A sum of squares for a cluster–Ising model on an open chain of five sites

Each site has a spin ½ with Pauli matrices X, Y, Z, and a string is a product of these. Enclose the lowest eigenvalue E₀ of
  (a) H = −2X₁Z₂ − 2Z₁X₂Z₃ − 2Z₂X₃Z₄ − 2Z₃X₄Z₅ − 2Z₄X₅ − Z₁Z₂ + Z₂Z₃ + Z₃Z₄ − Z₄Z₅
  (b) H = −3X₁Z₂ − 3Z₁X₂Z₃ − Z₂X₃Z₄ − 3Z₃X₄Z₅ − 3Z₄X₅ + 2Z₁Z₂ + Z₂Z₃ + Z₃Z₄ + 2Z₄Z₅

Bounds are rounded outwards (lower ones down, upper ones up). Unless stated otherwise, percentages come from the rounded numbers as printed.

(a) Giving each term its own lowest eigenvalue, E₀ ≥ −14. The aim is to write the energy as a constant plus squares A†A, whose means cannot be negative. H is unchanged by the site permutation (1 5)(2 4). Average the ground state over the group that this generates, and write ≃ between operators that then have equal means. Then H ≃ −4X₁Z₂ − 4Z₁X₂Z₃ − 2Z₂X₃Z₄ − 2Z₁Z₂ + 2Z₂Z₃. In A†A, two strings with real coefficients leave a cross term only if they commute, and a relative factor i reverses that. Take
  A₁ = 1 − 12Z₂X₃Z₄ + 4iZ₂Y₃ − iY₄Z₅ + iZ₂X₃Y₄ + 2Z₂X₃Z₅ + 10Z₂Y₃Y₄Z₅
    A₁†A₁ = 267 − 24Z₂X₃Z₄ + 2Z₂X₃Z₅ + 12Z₂Y₃Y₄Z₅ + 96Z₃Z₄ + 24Z₂X₃X₄Z₅ − 24X₄ − 48Z₄Z₅ − 240Z₃X₄Z₅ + 4Z₃Z₅ ≃ 267 − 24Z₂X₃Z₄ + 2Z₁X₃Z₄ + 12Z₁Y₂Y₃Z₄ + 96Z₂Z₃ + 24Z₁X₂X₃Z₄ − 24X₂ − 48Z₁Z₂ − 240Z₁X₂Z₃ + 4Z₁Z₃
  A₂ = 4 − 4Z₂X₃Z₄ + Z₂Z₃ + X₂ + iY₄Z₅
    A₂†A₂ = 35 − 32Z₂X₃Z₄ + 8Z₂Z₃ + 8X₂ − 8Z₂X₃X₄Z₅ ≃ 35 − 32Z₂X₃Z₄ + 8Z₂Z₃ + 8X₂ − 8Z₁X₂X₃Z₄
  A₃ = 3Y₁X₂Z₃ + 3Z₁Y₂Z₃ − iX₂Z₃
    A₃†A₃ = 19 − 18X₁Z₂ − 6Z₁Z₂
Let W = A₁†A₁ + 3A₂†A₂ + 12A₃†A₃, and compare it with the energy term by term:
operator | coefficient in W | in 60H
X₁Z₂ | 12·(−18) = −216 | −240
Z₁X₂Z₃ | −240 | −240
Z₂X₃Z₄ | −24 + 3·(−32) = −120 | −120
Z₁Z₂ | −48 + 12·(−6) = −120 | −120
Z₂Z₃ | 96 + 3·8 = 120 | 120
Z₁X₃Z₄ | 2 | 0
Z₁Y₂Y₃Z₄ | 12 | 0
Z₁X₂X₃Z₄ | 24 + 3·(−8) = 0 | 0
X₂ | −24 + 3·8 = 0 | 0
Z₁Z₃ | 4 | 0
1 | 267 + 3·35 + 12·19 = 600 | 0
So 60H ≃ W − 600 − 24X₁Z₂ − 2Z₁X₃Z₄ − 12Z₁Y₂Y₃Z₄ − 4Z₁Z₃. As ⟨W⟩ ≥ 0 and no string's mean exceeds 1 in size, E₀ ≥ (−600 − 24 − 2 − 12 − 4)/60 = −107/10 = −10.7.

For an upper bound, start from the state with X₁Z₂ = Z₁X₂Z₃ = Z₂X₃Z₄ = Z₄X₅ = Z₃X₄Z₅ = 1. With c = cos θ and s = sin θ, U = exp(iθG/2) has U†PU = cP + i·sPG if P anticommutes with G. Apply U in turn for
  G = Y₁, c₁ = 24/25, s₁ = 7/25
  G = Y₅, c₂ = 24/25, s₂ = 7/25
  G = Z₂Y₃, c₃ = 24/25, s₃ = −7/25
  G = Z₁Y₂, c₄ = 24/25, s₄ = −7/25
Only products of the fixed strings have nonzero means in the starting state, so ⟨X₁Z₂⟩ = c₁ = 24/25, ⟨Z₁X₂Z₃⟩ = c₁c₄ = 576/625, ⟨Z₂X₃Z₄⟩ = c₃c₄ = 576/625, ⟨Z₃X₄Z₅⟩ = c₂c₃ = 576/625, ⟨Z₄X₅⟩ = c₂ = 24/25, ⟨Z₁Z₂⟩ = s₁c₄ = 168/625, ⟨Z₂Z₃⟩ = c₁s₄ = −168/625, ⟨Z₃Z₄⟩ = s₃ = −7/25, ⟨Z₄Z₅⟩ = s₂ = 7/25. This gives ⟨H⟩ = −2·(24/25) − 2·(576/625) − 2·(576/625) − 2·(576/625) − 2·(24/25) − 168/625 − 168/625 − 7/25 − 7/25 = −10.4672.

Hence −10.7 ≤ E₀ ≤ −10.4672, a gap of 2.2% of the trial energy's depth below the spectrum's mean (at 0). Numerically (uncertified) E₀ ≈ −10.5039, so the lower bound has 84% of the slack. Of the unrounded lower bound's slack in the ground state, in shares rounded to add up, the squares in turn hold 3%, 25%, 8%, and the leftover terms 64%.

(b) Term by term, E₀ ≥ −19. Average as before. Then H ≃ −6X₁Z₂ − 6Z₁X₂Z₃ − Z₂X₃Z₄ + 4Z₁Z₂ + 2Z₂Z₃. Take
  A₁ = 6Z₂X₃Z₄ − iY₃Z₄ − 3X₁X₃Z₄ + 2Z₁X₃Z₄ − 3Z₁Y₂Y₃Z₄
    A₁†A₁ = 59 + 12Z₂Z₃ − 36X₁Z₂ + 24Z₁Z₂ − 36Z₁X₂Z₃ − 6X₁Z₃ + 4Z₁Z₃ + 18Y₁Y₂Z₃
  A₂ = 12 − 3Z₂X₃Z₄ + 3Z₃X₅ − 2Z₃Z₅ − 9Z₃Y₄Y₅
    A₂² = 247 − 72Z₂X₃Z₄ + 72Z₃X₅ − 48Z₃Z₅ − 216Z₃Y₄Y₅ − 54Z₂Y₃X₄Y₅ ≃ 247 − 72Z₂X₃Z₄ + 72X₁Z₃ − 48Z₁Z₃ − 216Y₁Y₂Z₃ − 54Y₁X₂Y₃Z₄
Let W = 12A₁†A₁ + A₂²:
operator | in W | in 72H
X₁Z₂ | 12·(−36) = −432 | −432
Z₁X₂Z₃ | 12·(−36) = −432 | −432
Z₂X₃Z₄ | −72 | −72
Z₁Z₂ | 12·24 = 288 | 288
Z₂Z₃ | 12·12 = 144 | 144
X₁Z₃ | 12·(−6) + 72 = 0 | 0
Z₁Z₃ | 12·4 − 48 = 0 | 0
Y₁Y₂Z₃ | 12·18 − 216 = 0 | 0
Y₁X₂Y₃Z₄ | −54 | 0
1 | 12·59 + 247 = 955 | 0
So 72H ≃ W − 955 + 54Y₁X₂Y₃Z₄. Thus E₀ ≥ (−955 − 54)/72 = −1009/72 ≥ −14.0139.

For an upper bound, start from the state with X₁Z₂ = Z₁X₂Z₃ = Z₂X₃Z₄ = Z₄X₅ = Z₃X₄Z₅ = 1. Apply U in turn for
  G = Y₁, c₁ = 24/25, s₁ = −7/25
  G = Y₅, c₂ = 24/25, s₂ = −7/25
  G = Z₂Y₃, c₃ = 24/25, s₃ = −7/25
  G = Y₃Z₄, c₄ = 24/25, s₄ = −7/25
Then ⟨X₁Z₂⟩ = c₁ = 24/25, ⟨Z₁X₂Z₃⟩ = c₁c₄ = 576/625, ⟨Z₂X₃Z₄⟩ = c₃c₄ = 576/625, ⟨Z₃X₄Z₅⟩ = c₂c₃ = 576/625, ⟨Z₄X₅⟩ = c₂ = 24/25, ⟨Z₁Z₂⟩ = s₁ = −7/25, ⟨Z₂Z₃⟩ = c₃s₄ = −168/625, ⟨Z₃Z₄⟩ = s₃c₄ = −168/625, ⟨Z₄Z₅⟩ = s₂ = −7/25. This gives ⟨H⟩ = −3·(24/25) − 3·(576/625) − 576/625 − 3·(576/625) − 3·(24/25) + 2·(−7/25) − 168/625 − 168/625 + 2·(−7/25) = −13.8688.

Hence −14.0139 ≤ E₀ ≤ −13.8688, a gap of 1.0% of the trial energy's depth below the spectrum's mean (at 0). Numerically E₀ ≈ −13.9203, so the lower bound has 65% of the slack. The squares hold 56%, 13%, and the leftover terms 31%.